Bosons in a Landau level at ν = 20 with V₀ and V₂ repulsion: bounds in the thermodynamic limit

Bosons are restricted to a Landau level of the infinite plane, at filling ν = 20. Pairs of relative angular momentum m have the energies V₀ = 1 and V₂ = 0.1, and the others none. The magnetic length is 1. Bound e, the least energy per particle of a translation-invariant state.

Bounds are rounded outwards (lower ones down, upper ones up). Gaps come from the printed numbers.

Uncorrelated bosons have e₀ = 2ν Σ V_m = 44. A condensate with one vortex per cell has e = ν Σ_G u(G) over the reciprocal lattice, with u = Σ V_m L_m(G²) exp(−G²/2) = (11/10 − (1/5) G² + (1/20) G⁴) exp(−G²/2). Averaged over translations, these bound e from above. Each u is taken at the unrounded G, and r collects the further shells and the rounding.
Triangular, G ≈ 0, 2.69, 4.67, 5.39: 20·[1.1 + 6·0.0606 + 6·0.000384 + 6·1.87×10⁻⁵ + r] ≤ 29.324, with r ≈ 0.00015.
Square, G ≈ 0, 2.51, 3.54, 5.01: 20·[1.1 + 4·0.0785 + 4·0.0121 + 4·9.64×10⁻⁵ + r] ≤ 29.260, with r ≈ 0.0002.

The pair projector on m has the Fourier transform 4π L_m(q²) exp(−q²/2), with Laguerre's L_m. A positive-definite interaction costs at least its Hartree energy less its self-energy, which for that projector is ν − (−1)^m per particle. Pairs with odd m don't occur, so their energies can be changed freely, and the others can be lowered. So use any pair energies w_m with w_m ≤ V_m for even m and P(x) = Σ w_m L_m(x) ≥ 0 for x = q² ≥ 0. Then e ≥ 19 Σ_even w_m + 21 Σ_odd w_m.
With w₀, …, w₃ = 1, 0.33, 0.1, 0, Σ w_m L_m(x) = 1.43 − 0.53 x + 0.1 x²/2!. An exact root count shows P ≥ 0, with a local minimum of 0.025 at q ≈ 2.30. So e ≥ 19·1.1 + 21·0.33 ≥ 27.830.
With w₀, …, w₅ = 1, 0.344, 0.1, 0.018, 0, −0.003, Σ w_m L_m(x) = 1.459 − 0.583 x + 0.124 x²/2! + 0.012 x³/3! − 0.015 x⁴/4! + 0.003 x⁵/5!. An exact root count shows P ≥ 0, with a local minimum of 0.0094 at q ≈ 2.46. So e ≥ 19·1.1 + 21·0.359 ≥ 28.439.

The table gives the best such bound, with w_m to six places, as more m are used, so its rows are separate certificates that can beat the more coarsely rounded working above. It also describes the dual optimum (uncertified): the rings where P = 0, which carry all its structure factor, and its pairs per particle in each channel, which would be 40 without correlations.
m ≤ | e ≥ | gap | first rings, q | pairs, m = 0, 2, … | time
1 | 19.000 | 70% | – | 19.0 | 0.2 s
3 | 27.953 | 8.9% | 2.31 | 23.8, 41.3 | 0.1 s
5 | 28.506 | 5.1% | 2.47, 3.65 | 22.9, 56.0, 28.6 | 0.1 s
7 | 28.506 | 5.1% | 2.47, 3.65 | 22.9, 56.0, 28.6, 2.63 | 0.1 s
9 | 28.517 | 5.0% | 2.46, 3.56 | 22.9, 56.0, 27.4, 20.7 | 0.3 s
13 | 28.518 | 5.0% | 2.46, 3.55 | 22.9, 56.0, 27.3, 21.2 | 0.2 s
21 | 28.518 | 5.0% | 2.46, 3.55 | 22.9, 56.1, 27.0, 21.9 | 0.4 s
33 | 28.518 | 5.0% | 2.46, 3.55 | 22.9, 56.0, 27.2, 21.7 | 0.7 s
So 28.518 ≤ e ≤ 29.260, with the lower bound from the row m ≤ 13, whose own certificate isn't printed. Gaps are shares of e₀ − 29.260 = 14.74, and include the trial state's error.

Other fillings, with m ≤ 21:
ν | e ≥ | e ≤ | best state tried
2/3 | 0.242 | 0.976 | square
3/2 | 1.458 | 2.195 | square
3 | 3.651 | 4.389 | square
6 | 8.039 | 8.778 | square